The monomer–dimer gas on a three-dimensional net with coordination 4 and 5

The infinite net has sites A, B and C in each cell (r₁,r₂,r₃). The bonds are A–B, A–B(0,−1,0), A–C(1,0,0), A–C(0,0,−1), A–C(1,−1,−1), B–C, B–C(0,1,0) and their translates, where a bare letter means cell 0. Dimers cover bonds, no two sharing a site, with activity z = 1. Bound the pressure p = lim (ln Z)/N per site.

Bounds are rounded outwards (lower ones down, upper ones up). Gaps and percentages come from the printed numbers.

By Heilmann–Lieb the matching polynomial's roots are real, with squares x ≤ 4(5 − 1) = 16. So p is the mean of g(x) = ½ ln(1 + x), whose derivatives alternate in sign. By Godsil, ⟨xᵏ⟩ counts closed walks of length 2k on the tree of self-avoiding paths.

From A or C, the paths of 1, 2, … steps number 5, 18, 66, 244, 880, and the closed walks of 2, 4, … steps 5, 5² + 2×3 + 3×4 = 43, 5³ + 2×5×18 + 2×3² + 3×4² + 66 = 437, then 4835 and 56357.
From B, the paths of 1, 2, … steps number 4, 16, 60, 212, 788, and the closed walks of 2, 4, … steps 4, 4² + 4×4 = 32, 4³ + 2×4×16 + 4×4² + 60 = 316, then 3448 and 39880.
With one ring of 4 bonds per cell, the mean first departs from that on the tree of all non-reversing paths at k = 4: 13126/3 − 8×1/3 = 13118/3.

For k = 0, 1, …, the moments mₖ = ⟨xᵏ⟩ begin 1, 14/3, 118/3, 1190/3, 13118/3, 152594/3, 1840438/3, 22783978/3. The means of (16 − x)xᵏ begin 34/3, 106/3, 698/3, 1974, 19098, 601066/3.

A Gauss, Radau or Lobatto rule replaces the spectrum by a few weighted nodes with the same moments up to order K, fixing none, one or both ends of x's range as nodes. The others are the roots of a polynomial that is orthogonal under the weight which vanishes at those ends. The rule integrates a Hermite interpolant of g, whose remainder has one sign, so rules with a node at 0 give lower bounds and the others upper bounds.
K = 1: Lobatto gives (17/24) g(0) + (7/24) g(16), so p ≥ 0.413.
   Gauss gives g(14/3), so p ≤ 0.868.
K = 2: Radau gives (79/177) g(0) + (98/177) g(59/7), so p ≥ 0.621.
   Radau gives (578/657) g(53/17) + (79/657) g(16) ≈ 0.623 + 0.170, so p ≤ 0.793.
K = 3: Lobatto gives (781/2094) g(0) + 0.5699 g(349/53) + (57/998) g(16) ≈ 0 + 0.577 + 0.081, so p ≥ 0.658.
   Gauss, from the roots of 79x² − 959x + 1368, gives 0.6588 g(1.651) + 0.3412 g(10.49) ≈ 0.321 + 0.417, so p ≤ 0.738.
K = 4: Radau, from the roots of 171x² − 2702x + 8239, gives 0.28592 g(0) + 0.48624 g(4.127) + 0.22784 g(11.67) ≈ 0 + 0.397 + 0.289, so p ≥ 0.686.
   Radau, from the roots of 781x² − 7960x + 8783, gives 0.5826 g(1.259) + 0.3884 g(8.933) + 0.02895 g(16) ≈ 0.2374 + 0.4459 + 0.0410, so p ≤ 0.725.
K = 5: Lobatto, from the roots of 17566x² − 242451x + 615141, gives 0.2532 g(0) + 0.45397 g(3.3505) + 0.2775 g(10.45) + 0.01532 g(16) ≈ 0 + 0.3337 + 0.3383 + 0.0217, so p ≥ 0.693.
   Gauss, from the roots of 14134x³ − 275671x² + 1316329x − 906296, gives 0.4744 g(0.8250) + 0.3655 g(6.256) + 0.1601 g(12.42) ≈ 0.143 + 0.362 + 0.208, so p ≤ 0.713.
K = 6: Radau, from the roots of 226574x³ − 5242556x² + 34112519x − 54202381, gives 0.209280 g(0) + 0.389740 g(2.35375) + 0.283296 g(7.86960) + 0.117684 g(12.9150) ≈ 0 + 0.2358 + 0.3092 + 0.1549, so p ≥ 0.6999.
   Radau, from the roots of 1869014x³ − 32692616x² + 135734609x − 77550691, gives 0.43146 g(0.67766) + 0.35626 g(5.3330) + 0.204061 g(11.4813) + 0.008218 g(16) ≈ 0.11162 + 0.32879 + 0.25755 + 0.01164, so p ≤ 0.7096.

Gaps are relative to the last row's midpoint, p ≈ 0.704, and some odd K are skipped.
K | p ≥ | p ≤ | gap/p
6 | 0.6999 | 0.7096 | 1.4%
7 | 0.7015 | 0.7067 | 0.74%
8 | 0.7031 | 0.7059 | 0.40%
10 | 0.70401 | 0.70481 | 0.11%
12 | 0.70426 | 0.70451 | 0.036%
13 | 0.70430 | 0.70444 | 0.020%
These rules and 13 exact moments took 2 s. The Mayer series begins 7/3 − 59/6 + 595/9 − 6559/12 ≈ −488.0, with growing terms. At K = 8, knowing only x ≤ 32 gives p ≤ 0.7064, and having no ceiling p ≤ 0.7067, which multiply the gap by 1.2 and 1.3.

The covered share of the sites is ρ = ⟨zx/(1 + zx)⟩. Its derivatives in x alternate too, and the rules without the top node are Padé approximants. These are the first few.
ρ ≤ 14z/(3 + 14z) ≤ 0.8236
ρ ≥ 98z/(21 + 177z) ≥ 0.4949
ρ ≤ (1106z + 4104z²)/(237 + 2877z + 4104z²) ≤ 0.7219
ρ ≥ (2394z + 17650z²)/(513 + 8106z + 24717z²) ≥ 0.6012
ρ ≤ (197876z + 2191582z² + 2718888z³)/(42402 + 827013z + 3948987z² + 2718888z³) ≤ 0.6778
K = 13 gives 0.65058 ≤ ρ ≤ 0.65154. The Bethe approximation, which ignores rings, gives p ≈ 0.70408, and that lies 0.031% of p below the lower bound.